Bose–Bose mixture on the triangular lattice at filling 1/2 + 1/2

Each site of the infinite triangular lattice holds any number of bosons a and b, with n = n_a + n_b. A site has 6 neighbours.
H = −Σ_⟨ij⟩ K_ij + Σ u_i, with K_ij = a_i†a_j + ½b_i†b_j + h.c. and u = 20n_a(n_a − 1) + 20n_b(n_b − 1) + 60n_a n_b.
Bound e, the lowest energy per site at mean density ⟨n_a⟩ = 1/2 and ⟨n_b⟩ = 1/2.

Bounds and percentage ranges are rounded outwards (lower ends down, upper ends up). Gaps and other percentages come from the printed numbers.

Anderson's bound writes H as a sum of overlapping cluster Hamiltonians h, each at least its lowest level. A chemical potential handles the density: replacing u by v = u − 2.68n_a − 3.9n_b shifts e by −3.29. Each h conserves N = Σ n, so small N can be diagonalized (levels at or near the minimum are rounded down, to certified floors). For the tail of large N, h is bounded by a sum of one-site floors, since K_ij ≤ κ_i + κ_j with κ = n_a + ½n_b, and minimizing over the composition gives u ≥ 20n² − 20n. Of the coefficients of n_a and n_b, the lower is used for n.
A bond has h = −K₁₂ + (1/6)(v₁ + v₂). On |a, b⟩, |ab, 0⟩ (symmetrized) it is [−329/300, −3/2; −3/2, 2671/300]. For N = 0…2 the lowest levels, with their (N_a, N_b), are 0, −1.4467 (1, 0), −1.4474 (2, 0). For whole n the floor is (10/3)n² − 4.78n ≥ 5n − 967/150 on each end, so h ≥ 5N − 967/75, which is at least 2.1066 from N = 3 on. So e ≥ 3.29 + 3 × (−1.4474) ≥ −1.053.

For the star of bonds around a site, let h be 0.78u − 13.92n_a − 14.31n_b at the centre, plus the mean of 0.22u − 2.46n_a − 2.45n_b − 3K over its 6 neighbours. For N = 0…10 the lowest levels, with their (N_a, N_b), are 0, −14.337 (0, 1), −14.814 (0, 2), −15.313 (3, 0), −15.839 (4, 0), −16.282 (5, 0), −16.629 (6, 0), −16.8574 (0, 7), −16.292 (8, 0), −15.561 (9, 0), −14.682 (10, 0), and none is below −13.656 from there to N = 14. For whole n the floor is 15.6n² − 32.52n ≥ 2n − 18.92 on the centre and (11/15)n² − (493/300)n ≥ 2n − 653/150 on each of 6 tips, so h ≥ 2N − 45.04, which is at least −15.04 from N = 15 on. The stars add up to H with u replaced by u − 16.38n_a − 16.76n_b, so e ≥ 16.57 − 16.8574 ≥ −0.288.

Trial states bound e from above. The best Gutzwiller product of one-site states that was found without phase separation has n = 1. On-site energy 0 and hopping 0 give e ≤ 0.000. Products of clusters of 2 sites, holding 1/6 of the bonds, give −0.031. Those of 3 sites, holding 1/3 of the bonds, give −0.066. Separating the species, each at density 1, in a Mott state dressed with particle–hole pairs, gives 1/2 × (−0.292) + 1/2 × (−0.074), or e ≤ −0.183.

In the table, a cluster's bonds first have equal weights within a class, each with its share of its ends. Then each u, n_a, n_b and bond gets its own weight. The chemical potential is optimized for every entry. Sectors up to the listed N are certified one by one, on symmetric states, which hold the lowest level by Perron–Frobenius. Gaps from the reweighted bounds to −0.183 are relative to T = 0.361, the size of the retained hopping energy in the phase-separated state.
clusters | sites | N ≤ | states in the largest sector | e ≥ (equal) | e ≥ (reweighted) | gap | seconds
bonds | 2 | 18 | 50 | −1.052 | −1.052 | 241% | 0.4
pairs of adjacent bonds | 3 | 6 | 52 | −0.745 | −0.660 | 132% | 0.2
triangles | 3 | 6 | 19 | −0.658 | −0.658 | 132% | 0.06
two triangles on one bond | 4 | 8 | 349 | −0.523 | −0.490 | 85% | 0.8
stars | 7 | 13 | 7138 | −0.354 | −0.286 | 29% | 11

Once averaged over the lattice's symmetries, a state has the same ⟨n⟩, ⟨u⟩ and ⟨K⟩ throughout each class, and reweighting exploits that. The optimum of the equally weighted stars has these uncertified averages:
part | averages | its best share of the class's u or K
α: 1 site of degree 6 | ⟨n⟩ = 1.00, ⟨u⟩ = 0.64 | 0.78
β: 6 sites of degree 1 | ⟨n⟩ = 1.00, ⟨u⟩ = 0.20 | 0.22
6 bonds α–β | ⟨K⟩ = 0.26 | 1.00
After reweighting, ⟨u⟩ = 0.42 on sites and ⟨K⟩ = 0.24 on bonds. Leaving the weights of n or of u unoptimized gives −0.320 or −0.354. With all weights free, also making equivalent sites agree on every P(n) up to n = 4 adds nothing visible. At the reweighted optimum (−0.286) the 7-site cluster has N = 7 (other N have weight under 0.01). Thus −0.286 ≤ e ≤ −0.183, and the Gutzwiller bound is too high by 50% to 80% of T.

With the hopping scaled by s, using reweighted two triangles on one bond:
s | e ≥ | Gutzwiller e ≤
1/4 | −0.026 | 0.000
1/2 | −0.108 | 0.000
3/4 | −0.259 | 0.000
5/4 | −0.806 | 0.000
3/2 | −1.209 | 0.000
2 | −2.254 | −0.150
As e is concave in s, the true hopping energy at s = 1 is at least (−1.209 + 0.183)/0.5 = −2.052 and at most (−0.183 + 0.026)/0.75 < −0.209.